Thermal correlation of the spin-½ XY antiferromagnet on the two-sided comb at T = 6

The infinite two-sided comb has sites A, B and C in each cell (x). With a bare letter meaning cell 0, the bonds of type 1 are the translates of A–A(1); those of type 2 are the translates of A–B and A–C. Each site has Pauli matrices X, Y, Z, and H is the sum of XᵢXⱼ + YᵢYⱼ over bonds of type 1 and (1/2) XᵢXⱼ + (1/2) YᵢYⱼ over bonds of type 2. Bound ⟨X₁X₂⟩, where spin 1 is on A and spin 2 is on A(1), in any equilibrium state at temperature T = 6 that has all of H's symmetries.

Bounds are rounded outwards (lower ones down, upper ones up), unless marked "about". Gaps come from the printed numbers.

In equilibrium no local operator a can lower the free energy, which gives the energy–entropy balance ⟨a†[H,a]⟩/T ≥ ⟨a†a⟩ ln(⟨a†a⟩/⟨aa†⟩). The right side is convex, and so at least its tangent (1 + t)⟨a†a⟩ − c⟨aa†⟩ whenever c ≥ eᵗ.

Number the nearby sites 3 = A(−1), 4 = B, 5 = C, 6 = A(2), 7 = B(1), 8 = C(1). Then [H, X₁] = −2iZ₁Y₂ − 2iZ₁Y₃ − iZ₁Y₄ − iZ₁Y₅ and [H, Z₁] = −2iY₁X₂ − 2iY₁X₃ + 2iX₁Y₂ + 2iX₁Y₃ − iY₁X₄ + iX₁Y₄ − iY₁X₅ + iX₁Y₅, and so on. Symmetry, with complex conjugation, reduces the averages needed below to m₁ = ⟨X₁X₂⟩, m₂ = ⟨Z₁Z₂⟩, m₃ = ⟨X₁X₄⟩, m₄ = ⟨X₂X₃⟩ and m₅ = ⟨X₂X₄⟩. Each inequality is scaled to whole numbers.

For a lower bound:
a = X₂ − X₁ − iY₁Z₂ + iZ₁Y₂ has ⟨a†a⟩ = 4 − 8m₁ − 4m₂, ⟨aa†⟩ = 4 + 4m₂ and ⟨a†[H,a]⟩ = 8 − 32m₁ − 8m₂ − 16m₃ + 16m₄ + 16m₅, and with t = 1, c = 11/4 gives 13 + 32m₁ + 53m₂ − 8m₃ + 8m₄ + 8m₅ ≥ 0.
a = Z₂ − iX₁Y₂ + iY₁X₂ − Z₁ has ⟨a†a⟩ = 4 − 8m₁ − 4m₂, ⟨aa†⟩ = 4 + 8m₁ − 4m₂ and ⟨a†[H,a]⟩ = 16 − 48m₁ − 16m₂ − 16m₃ + 16m₄ + 16m₅, and with t = 3/2, c = 9/2 gives 4 + 18m₁ − 4m₂ − m₃ + m₄ + m₅ ≥ 0.
Added with weights 1, 13, these make 65 + 266m₁ + m₂ − 21m₃ + 21m₄ + 21m₅ ≥ 0. As no m exceeds 1 in size, m₁ ≥ −129/266, about −0.485.

For an upper bound:
a = X₁X₂ + Y₁Y₂ + Z₁Z₂ has ⟨a†a⟩ = 3 − 4m₁ − 2m₂, ⟨aa†⟩ = 3 − 4m₁ − 2m₂ and ⟨a†[H,a]⟩ = −16m₁ − 16m₃ + 16m₄ + 16m₅, and with t = 0, c = 1 gives −m₁ − m₃ + m₄ + m₅ ≥ 0.
a = X₂ − X₁ + iY₁Z₂ − iZ₁Y₂ has ⟨a†a⟩ = 4 + 4m₂, ⟨aa†⟩ = 4 − 8m₁ − 4m₂ and ⟨a†[H,a]⟩ = −8 − 16m₁ − 8m₂ − 16m₃, and with t = 1/4, c = 9/7 gives −25 − 272m₁ − 241m₂ − 56m₃ ≥ 0.
a = Z₂ + iX₁Y₂ − iY₁X₂ − Z₁ has ⟨a†a⟩ = 4 + 8m₁ − 4m₂, ⟨aa†⟩ = 4 − 8m₁ − 4m₂ and ⟨a†[H,a]⟩ = −16 − 48m₁ + 16m₂ − 16m₃ − 16m₄ − 16m₅, and with t = 1/4, c = 9/7 gives −53 − 594m₁ + 53m₂ − 56m₃ − 56m₄ − 56m₅ ≥ 0.
Added with weights 220, 1, 4, these make −237 − 2868m₁ − 29m₂ − 500m₃ − 4m₄ − 4m₅ ≥ 0. As no m exceeds 1 in size, m₁ ≤ 25/239, about 0.105.

Imposing this for every a on k connected sites, at 12 equally spaced t up to ±0.6875, with stationarity and positive density matrices on k + 1 sites, is a semidefinite program. Gaps are relative to the size of a 14-site cluster's uncertified −0.16.
k | shapes of k sites | unknown averages | m₁ ≥ | m₁ ≤ | gap | time
1 | 2 | 4 | −1.000 | 0.502 | 939% | 0.3 s
2 | 2 | 10 | −0.261 | −0.091 | 106% | 0.2 s
3 | 3 | 72 | −0.217 | −0.120 | 61% | 2 s

At k = 3, the range is [−0.708, 0.708] without the balance inequalities, [−0.478, −0.118] with only the negative t, [−0.218, −0.100] with only the positive t, and [−0.225, −0.119] with four t up to ±0.5625. Leaving out stationarity changes neither end by as much as 0.001. At other temperatures, with the t spaced to suit, it is [−0.045, −0.038] at T = 24, [−0.094, −0.072] at T = 12, [−0.500, −0.156] at T = 3 and [−0.700, −0.136] at T = 3/2.